Magnetization steps of spins 1/2 on an 11-site fragment of the face-centred cubic lattice

All 11 sites have spin s = 1/2. H = Σ J Sᵢ·Sⱼ over 18 bonds:
J = 1 on 1–2, 1–5, 2–5, 2–6, 3–4, 3–6, 3–7, 4–7, 5–6, 5–8, 5–9, 6–7, 6–9, 6–10, 7–10, 7–11, 8–9, 10–11
Bound the lowest energy E(S) of each total spin. With M the total Sᶻ, which M are provably the ground state's in H − hM?

Bounds on E(S) are rounded outwards (lower ones down, upper ones up), and the largest ε is rounded up. Gaps, steps and percentages come from the printed numbers.

The polarized state has E(11/2) = 18×0.25 = 4.5. A magnon Σ uᵢS⁻ᵢ lowers this by ε if εuᵢ = Σⱼ J sⱼ(uᵢ − uⱼ). Here Σⱼ J sⱼ is 1 on {1,4,8,11}, 1.5 on {2,3,9,10}, 2.5 on {5,7} and 3 on {6}, which leads to ε(ε² − (5/2)ε + 5/4)²(ε³ − 5ε² + (13/2)ε − 11/8)(ε³ − 8ε² + 20ε − 121/8) = 0. The largest ε is the top root of ε³ − 8ε² + 20ε − 121/8, just under 3.6957. Magnons are bosons whose hard cores and SᶻSᶻ repulsion (J > 0) only raise the energy, so E(11/2 − k) ≥ 4.5 − 3.6957k, and ε is the saturation field.

For S = 5/2, split H − (72/43)M into solvable pieces, whose minima add up to a lower bound. S(A) sums the spins on the sites A, and a ⊗ b → c gives the sizes of two spins and of their sum. M′ is a piece's own M:
  (21/43) S₁·S₂ − (21/43)M′ is least at 1/2 ⊗ 1/2 → 0: (21/43)×(−3/4) − (21/43)×0 = −63/172; likewise S₃·S₄, S₈·S₉ and S₁₀·S₁₁
  (6/43) S₂·S₆ − (6/43)M′ is least at 1/2 ⊗ 1/2 → 0: (6/43)×(−3/4) − (6/43)×0 = −9/86; likewise S₃·S₆, S₆·S₉ and S₆·S₁₀
  (20/43) S₅·S(1,8) − (30/43)M′ is least at 1/2 ⊗ 1 → 1/2: (20/43)×(−1) − (30/43)×(1/2) = −35/43; likewise S₇·S(4,11)
  (1/43) S₅·S(1,6,8) is least at 1/2 ⊗ 3/2 → 1: (1/43)×(−5/4) = −5/172; likewise S₇·S(4,6,11)
  (8/43) S₆·S(2,3) − (12/43)M′ is least at 1/2 ⊗ 1 → 1/2: (8/43)×(−1) − (12/43)×(1/2) = −14/43; likewise S₆·S(2,10), S₆·S(3,9) and S₆·S(9,10)
  (11/43) S(1,2,5)² − (21/43)M′ is least at spin 1/2: (11/43)×(3/4) − (21/43)×(1/2) = −9/172; likewise S(3,4,7)², S(5,8,9)² and S(7,10,11)²
  (21/86) S(2,5,6)² is least at spin 1/2: (21/86)×(3/4) = 63/344; likewise S(3,6,7)², S(5,6,9)² and S(6,7,10)²
Bonds in several pieces get their full J: 22/43 + 21/43 = 1 on 1–2, 2–5; 22/43 + 20/43 + 1/43 = 1 on 1–5; 21/43 + 2×8/43 + 6/43 = 1 on 2–6; 2×21/43 + 1/43 = 1 on 5–6 (and bonds equivalent by symmetry). The pieces' fields total 30/43 + 2×21/43 = 72/43 on 1, 4, 5, 7, 8, 11; 2×21/43 + 2×12/43 + 6/43 = 72/43 on 2, 3, 9, 10; 4×12/43 + 4×6/43 = 72/43 on 6. Subtract the squares' s(s+1) terms, 9/2. The sum is −4×63/172 − 4×9/86 − 2×35/43 − 2×5/172 − 4×14/43 − 4×9/172 + 4×63/344 − 9/2 = −761/86, so at M = S, E(S) ≥ −761/86 + (72/43)S.

A moment bound minimizes ⟨H⟩ requiring only ⟨O†O⟩ ≥ 0 for spin polynomials O of a given degree (at degree 3, scalars and vectors on connected sites), and that S² acts as S(S+1) in the moments used. From degree 2 it also uses two facts about a sector's lowest state: ⟨[H, Sᵢ·Sⱼ×Sₖ]⟩ = 0, and ⟨[O, [H, O]]⟩ ≥ 0 for O = Σ c Sᵢ·Sⱼ. At S = 5/2 the sizes are 15 (<0.1 s), 188 (0.2 s) and 474 (0.5 s) moments. Certified bounds on E(S), with the pieces retuned for each S:
S | multiplets | magnons ≥ | pieces ≥ | degree 1 ≥ | degree 2 ≥ | degree 3 ≥ | trial ≤
9/2 | 10 | 0.804 | 0.413 | −4.449 | 0.804 | 0.804 | 0.805
7/2 | 44 | −2.892 | −2.723 | −5.957 | −1.631 | −1.599 | −1.597
5/2 | 110 | −6.588 | −4.663 | −6.906 | −3.372 | −3.342 | −3.338
3/2 | 165 | −10.283 | −5.000 | −7.462 | −4.189 | −4.101 | −4.074
1/2 | 132 | −13.979 | −5.000 | −7.674 | −4.698 | −4.679 | −4.678

Relative to the spectrum's width, about 4.5 + 4.678 = 9.178, the worst gaps to the trial energies are 101% for magnons (at S = 1/2), 14% for pieces (at S = 5/2), 57% for degree 1 (at S = 9/2), 1.3% for degree 2 (at S = 3/2) and 0.29% for degree 3 (at S = 3/2).

M = S is lowest wherever its trial energy − hS is below the lower bound − hS′ of every other spin S′. That proves these steps below saturation:
  M = 1/2 between h = 0 and −4.101 + 4.678 = 0.577
  M = 3/2 between h = −4.074 + 4.679 = 0.605 and −3.342 + 4.074 = 0.732
  M = 5/2 between h = −3.338 + 4.101 = 0.763 and −1.599 + 3.338 = 1.739
  M = 7/2 between h = −1.597 + 3.342 = 1.745 and 0.804 + 1.597 = 2.401
  M = 9/2 between h = 0.805 + 1.599 = 2.404 and 4.5 − 0.805 = 3.695
The widest of these, at 9/11 of the full M, spans 35% of the saturation field.